Bounds on the magnetization curve of the spin-1/2 Heisenberg antiferromagnet on a bond-depleted triangular lattice, J = (1, 1, 1)

Spins 1/2 sit on an infinite triangular lattice with 1/9 of its bonds removed. Its 2D cell has three sites (A1, A2, B), and A1(1,0) is A1 shifted by (1,0) cells. Each cell's eight bonds form three symmetry classes:
class 1, J₁ = 1: A1–A1(1,0), A2–A2(1,0) (making chains)
class 2, J₂ = 1: A1–B, A1–B(1,0), A2–B, A2–B(−1,0) (making one-dimensional strands)
class 3, J₃ = 1: A1–A2(0,1), A1–A2(1,1) (making chains)
H = Σ J Sᵢ·Sⱼ − h Σ Sᶻᵢ counts each bond once, with ħ = 1. Bound the ground-state energy per site e at every h ≥ 0, and the field h* at which all spins become polarized.

Decimal bounds and ranges are rounded outwards (lower ends down, upper ends up), the cone's coefficient of sin²θ up and its highest h down. Gaps and the trial energy's size come from the rounded bounds.

Let c₁, c₂, c₃ be the mean of ⟨S·S⟩ over each class, and m that of ⟨Sᶻ⟩, which by site letter is m = (2/3)m(A) + (1/3)m(B). Then e = (2/3)c₁ + (4/3)c₂ + (2/3)c₃ − hm. A piece with total spin T has Tᶻ ≤ T, so any rising line under its levels, plotted against T, is an operator inequality in Tᶻ. Averaged over the piece's symmetry copies, it holds for these means in any state. S₁, S₂, … are a piece's spins as listed, and a sum of spins shares its letter with its quantum number.

The bond A1–A1(1,0) has levels −3/4, 1/4 at T = 0, 1, so c₁ ≥ max[−3/4, 2m(A) − 3/4].
The bond A1–B likewise gives c₂ ≥ max[−3/4, m(A) + m(B) − 3/4].
The bond A1–A2(0,1) likewise gives c₃ ≥ max[−3/4, 2m(A) − 3/4].
(a) On the triangle {A1, B, A1(−1,0)}, T = S₁+S₂+S₃ gives S₁·S₂ + S₁·S₃ + S₂·S₃ = (1/2)T(T+1) − 9/8. Its lowest level for each T is −3/4, 3/4 at T = 1/2, 3/2, and Tᶻ averages to 2m(A) + m(B). So
  c₁ + 2c₂ ≥ max[−3/4, 3m(A) + (3/2)m(B) − 3/2].
(b) The triangle {A1, A1(−1,0), A2(0,1)} has the levels of (a), and Tᶻ averages to 3m(A). So
  c₁ + 2c₃ ≥ max[−3/4, (9/2)m(A) − 3/2].
(c) On the bow tie {B, A1, A1(−1,0), A2, A2(1,0)}, K = S₂+S₃, L = S₄+S₅, M = K+L and T = S₁+M give 2S₁·M + S₄·S₅ + S₂·S₃ = T(T+1) − M(M+1) + (1/2)L(L+1) + (1/2)K(K+1) − 9/4. Its lowest level for each T is −5/2, −5/2, 5/2 at T = 1/2, 3/2, 5/2, and Tᶻ averages to 4m(A) + m(B). So
  2c₁ + 8c₂ ≥ max[−5/2, 20m(A) + 5m(B) − 10].

Minimizing e under these, with c₁ ≤ 1/4, c₂ ≤ 1/4, c₃ ≤ 1/4, |m(A)| ≤ 1/2 and |m(B)| ≤ 1/2, gives a broken line:
h | optimal c₁, c₂, c₃ | optimal m(A), m(B) | e ≥
0 to 7/2 | 1/28, −9/28, −11/28 | 1/6, 11/42 | −2/3 − (25/126)h
7/2 to 19/4 | −1/12, −1/12, −1/3 | 1/6, 1/2 | −7/18 − (5/18)h
above 19/4 | 1/4, 1/4, 1/4 | 1/2, 1/2 | 2/3 − (1/2)h
As e is concave in h, and its slope is at least −1/2, only the corners need proof, each by a positive combination of the inequalities:
  h = 0: e = (1/3)(c₁ + 2c₃) + (1/3)(c₁ + 4c₂) ≥ −1/4 − 5/12 = −2/3
  h = 7/2: e = (2/3)(c₂ − m(A) − m(B)) + (1/6)(2c₁ + 4c₂ − 6m(A) − 3m(B)) + (5/27)(c₁ + 2c₃) + (2/27)(2c₁ + 4c₃ − 9m(A)) ≥ −1/2 − 1/2 − 5/36 − 2/9 = −49/36
  h = 19/4: e = (5/12)(−m(B)) + (2/3)(c₂ − m(A) − m(B)) + (1/6)(2c₁ + 4c₂ − 6m(A) − 3m(B)) + (1/6)(2c₁ + 4c₃ − 9m(A)) ≥ −5/24 − 1/2 − 1/2 − 1/2 = −41/24

Trial states give upper bounds. In the cone state the spins have azimuth 0° at A1, 90° at A2, 225° at B, advancing by 270° and 135° per cell along the axes, and one polar angle θ. So e ≤ −0.3535 sin²θ + (2/3) cos²θ − (1/2)h cos θ, which is least at cos θ ≈ 0.2451 h, up to 1.
State 1 has all spins up: c₁ = 1/4, c₂ = 1/4, c₃ = 1/4 and m = 1/2, so e ≤ 2/3 − (1/2)h.

The pieces are added one at a time below. Gaps are relative to 0.353, the size of the trial energy at h = 0. The last column is what the inequalities allow once e is at most the trial energy, before that is rounded.
h | e ≥ from bonds | with (a) | with (b) | with (c) | e ≤ | gap | m over its saturated value
0 | −2.000 | −1.000 | −0.834 | −0.667 | −0.353 (cone) | 89% | ≤ 0.58
1 | −2.000 | −1.167 | −0.959 | −0.866 | −0.414 (cone) | 128% | ≤ 0.69
2 | −2.000 | −1.334 | −1.112 | −1.064 | −0.598 (cone) | 132% | ≤ 0.81
3 | −2.000 | −1.500 | −1.278 | −1.262 | −0.904 (cone) | 101% | 0.15 to 0.92
4 | −2.000 | −1.667 | −1.500 | −1.500 | −1.333 (cone) | 47% | 0.33 to 1.00

Above h = 19/4 the lower bound equals the polarized state's energy, so h* ≤ 19/4. The cone is lower than that state up to h = 4.080. So 4.080 ≤ h* ≤ 4.750.